Bound states of a network with five attractive vertices and four leads

The wires are AB, AC, BC, CF, DE, DG, EH, FH, GH of length 1; AD of length 2. Half-infinite leads start at A, B and F (two of them). A continuous ψ has the energy ∫ψ′² + Σαψ(vertex)², with α = −1 at B, E, F, G and H; α = 0 at A, C and D. Count the levels λ = −κ² below the continuum, and bound them.

Bounds on λ and κ are rounded outwards (lower ones down, upper ones up), and for the supersolution κ coth κℓ is rounded down and κ/sinh κℓ up. Percentages and factors come from the printed bounds, and are rounded up.

For given vertex values, named after the vertices, the least energy is approached with ψ linear on the wires and nearly constant on the leads:

5A²/2 + B² + 3C² + 5D²/2 + E² + F² + G² + 2H² − 2AB − 2AC − AD − 2BC − 2CF − 2DE − 2DG − 2EH − 2FH − 2GH
= (B − A − C)² + (3/2)(A − 4C/3 − D/3)² − (2/3)(C + D + 3F/2)² + (E − D − H)² + (5/2)(F + 2D/5 − 2H/5)² + (8/5)(D − 5G/8 − 3H/8)² + (3/8)(G − 11H/3)² − (14/3)H².

With two negative squares, there are exactly two negative levels.

Cutting every wire at its midpoint lowers all levels, and forcing ψ = 0 at a vertex's neighbours raises the lowest. Either way, each attractive vertex is left at the centre of a star, whose κ solves one equation.

vertex | cut star | pinned star
B | κ[1 + 2 tanh(κ/2)] = 1, κ ≤ 0.624 | unbound: Σ1/ℓ = 2 ≥ 1
E, G | κ[2 tanh(κ/2)] = 1, κ ≤ 1.044 | unbound: Σ1/ℓ = 2 ≥ 1
F | κ[2 + 2 tanh(κ/2)] = 1, κ ≤ 0.416 | unbound: Σ1/ℓ = 2 ≥ 1
H | κ[3 tanh(κ/2)] = 1, κ ≤ 0.84 | unbound: Σ1/ℓ = 3 ≥ 1

So λ₁ ≥ −1.09. No pinned star binds, though the network does.

For given vertex values, the least energy plus κ²∫ψ² is a quadratic form. Its matrix Q has the diagonal α + κ×(leads) + Σκ coth κℓ and the off-diagonals −κ/sinh κℓ. At κ = 0.73, (κ coth κℓ, κ/sinh κℓ) is (1.171, 0.917) for ℓ = 1; (0.813, 0.359) for ℓ = 2. Rounded down and applied to (8, 8, 9, 33, 54, 18, 54, 46), Q gives

A: 3.885×8 − 0.917×(8 + 9) − 0.359×33 = 3.644
B: 2.072×8 − 0.917×(8 + 9) = 0.987
C: 3.513×9 − 0.917×(8 + 8 + 18) = 0.439
D: 3.155×33 − 0.359×8 − 0.917×(54 + 54) = 2.207
E: 1.342×54 − 0.917×(33 + 46) = 0.025
F: 2.802×18 − 0.917×(9 + 46) = 0.001
G: 1.342×54 − 0.917×(33 + 46) = 0.025
H: 2.513×46 − 0.917×(54 + 18 + 54) = 0.056

Such a positive vector with no negative row (a supersolution) makes Q positive semidefinite, so λ₁ ≥ −0.5329. In general Q has one negative pivot for each level below −κ². Take the pivots from A to H.

At κ = 0.722 they are 3.87, 1.84, 2.58, 3.10, 1.06, 2.45, 0.994, 0.0054, and at 0.721 the negative one is H's −0.0018, so −0.5213 ≤ λ₁ ≤ −0.5198.
At κ = 0.163 they are 2.70, 0.813, 0.375, 1.78, 0.460, −3.35, 0.541, 0.0086, and at 0.162 the negative ones are F's −3.5 and H's −0.052, so −0.02657 ≤ λ₂ ≤ −0.02624.

Against those upper bounds, κ² of the deepest cut stars overstates the binding energies by at most a factor of 2.1 and a factor of 42, and the supersolution, with κ set just above the numerical ground state's, overstates the first by at most 2.6%.

With R the inverse of the zero-energy form's matrix, changing one α by −1/Rᵥᵥ makes that form singular, and a level passes through zero.

vertex | α | Rᵥᵥ | the count becomes
A | 0 | −5/7 | 1 for α ≥ 7/5
B | −1 | −41/14 | 1 for α ≥ −27/41 ≈ −0.659
C | 0 | −13/14 | 1 for α ≥ 14/13 ≈ 1.08
D | 0 | 1/7 | 3 for α < −7
E | −1 | −3/14 | 1 for α ≥ 11/3
F | −1 | 4/7 | 3 for α < −11/4
G | −1 | −3/14 | 1 for α ≥ 11/3
H | −1 | −3/14 | 1 for α ≥ 11/3